Enclosing the natural occupation numbers of cyclopropenethione

Cyclopropenethione, C₃H₂S, is the planar ring C(S)–CH–CH, numbered 1 to 3 in that order, with S4 on C1. The ring atoms lie on a circle in the yz plane, with z pointing from its centre to C1 and numbers increasing from +z towards +y, and outside bonds are radial. Its bonds, and their symmetric copies, are C1–C2 = 1.43, C2–C3 = 1.34, C1–S4 = 1.62 and C–H = 1.09 Å. Ĥ is the Coulomb Hamiltonian of 4 π electrons (32 more are frozen) in 4 orbitals: π₁² π₂² of Hartree–Fock (RHF) in cc-pVDZ, and the 2 virtual π combinations closest to the STO-3G space. Its rounded integrals define a finite-basis problem, not the continuum one. Energies are in mEh, with totals counted from E(RHF) = −512.207 Eh. The Fock levels are π₁ −538, π₂ −335 (71% on S4), π₃ 221 (50% each on C2 and C3) and π₄ 227 (61% on C1). Percentages are uncertified weights of orbitals on atoms and, below, of vectors in excitations i → a of the RHF determinant (only the largest are listed).

ψ is the lowest of 12 ¹A₁ states (in C₂v), and n₁ ≥ … ≥ n₄ are the eigenvalues of its spin-summed one-electron density matrix. Given sharp floors L under its energy and β under the next level, bound them from the energies E and occupations of trial states φ: the normalized Møller–Plesset wavefunctions through a given order. Bounds are rounded outwards. Widths are taken from the printed bounds; other table entries, intermediate steps and diagnostics use unrounded values.

As an exception, sums of occupations come from their rounded bounds. The margin (±) from Weyl's inequality is rounded up.

The second ¹A₁ level (86% π₂ → π₄), rounded down, is β = 288. A verified Cholesky factorization of Ĥ − β plus a rank-one term proves that only ψ lies below it (this step needs the whole matrix, and is not timed below). A converged Temple bound gives L ≈ −30.836. By Eckart, the angle between φ and ψ has sin²θ ≤ (E − L)/(β − L). Half of any orbital's occupation is a probability, sin²α, and no measurement separates two states by more than their angle, so α moves by at most θ. By min–max this holds for each n_k.

Order 2 lies 1.4153 above L, so θ ≤ arcsin √(1.4153/318.836) ≈ 0.06668. Its n₃ = 0.0298 has α = 0.1224, so ψ's lies between 2 sin²(0.1224 − θ) and 2 sin²(0.1224 + θ), in [0.006, 0.071]. Its n₂ = 1.9658 has α = 1.4397, so ψ's lies between 2 sin²(1.4397 − θ) and 2 sin²(1.4397 + θ), in [1.922, 1.992]. Weyl's inequality with the trace distance gives only n₃ = 0.0298 ± 0.134, which does not even prove it positive. The last column divides by the uncertified true n₃ = 0.0471.
φ | dimension | ms to find φ | E − L | θ ≤ | true θ (uncertified) | n₂ of φ | of ψ | n₃ of φ | of ψ | width/n₃
RHF | 1 | <0.1 | 30.8 | 0.317 | 0.20 | 2 | [1.806, 2] | 0 | [0, 0.194] | 4.1
order 1 | 9 | 0.2 | 5.54 | 0.133 | 0.10 | 1.9820 | [1.898, 2] | 0.0147 | [0, 0.094] | 2.0
order 2 | 12 | 0.3 | 1.42 | 0.0667 | 0.055 | 1.9658 | [1.922, 1.992] | 0.0298 | [0.006, 0.071] | 1.4
order 3 | 12 | 0.4 | 0.415 | 0.0361 | 0.030 | 1.9577 | [1.934, 1.976] | 0.0383 | [0.021, 0.061] | 0.85
order 4 | 12 | 0.4 | 0.124 | 0.0198 | 0.017 | 1.9538 | [1.941, 1.965] | 0.0426 | [0.031, 0.055] | 0.51
order 6 | 12 | 0.5 | 0.0103 | 0.00569 | 0.0047 | 1.9509 | [1.9473, 1.9544] | 0.0459 | [0.0425, 0.0494] | 0.15
order 8 | 12 | 0.7 | 0.000718 | 0.00151 | 0.0012 | 1.9502 | [1.9492, 1.9512] | 0.0468 | [0.0458, 0.0478] | 0.042

With order 8's θ ≤ 0.00151:
occupation | φ's natural orbital | in φ | α | in ψ
n₁ | 66% π₂ | 1.9735 | 1.4555 | [1.9728, 1.9743]
n₂ | 66% π₁ | 1.9502 | 1.4123 | [1.9492, 1.9512]
n₃ | 100% π₃ | 0.0468 | 0.1536 | [0.0458, 0.0478]
n₄ | 100% π₄ | 0.0295 | 0.1217 | [0.0287, 0.0302]

The weak occupations, from n₃ on, add up to [0.0745, 0.0780], while 4 less the others gives [0.0745, 0.0780]. Between 0.02 and 1.98, a common rule for choosing active orbitals, lie n₁ to n₄, and provably no others. Lowering L by 0.1 would widen n₃ to [0.036, 0.059], by 1 to [0.018, 0.087] and by 10 to [0, 0.209].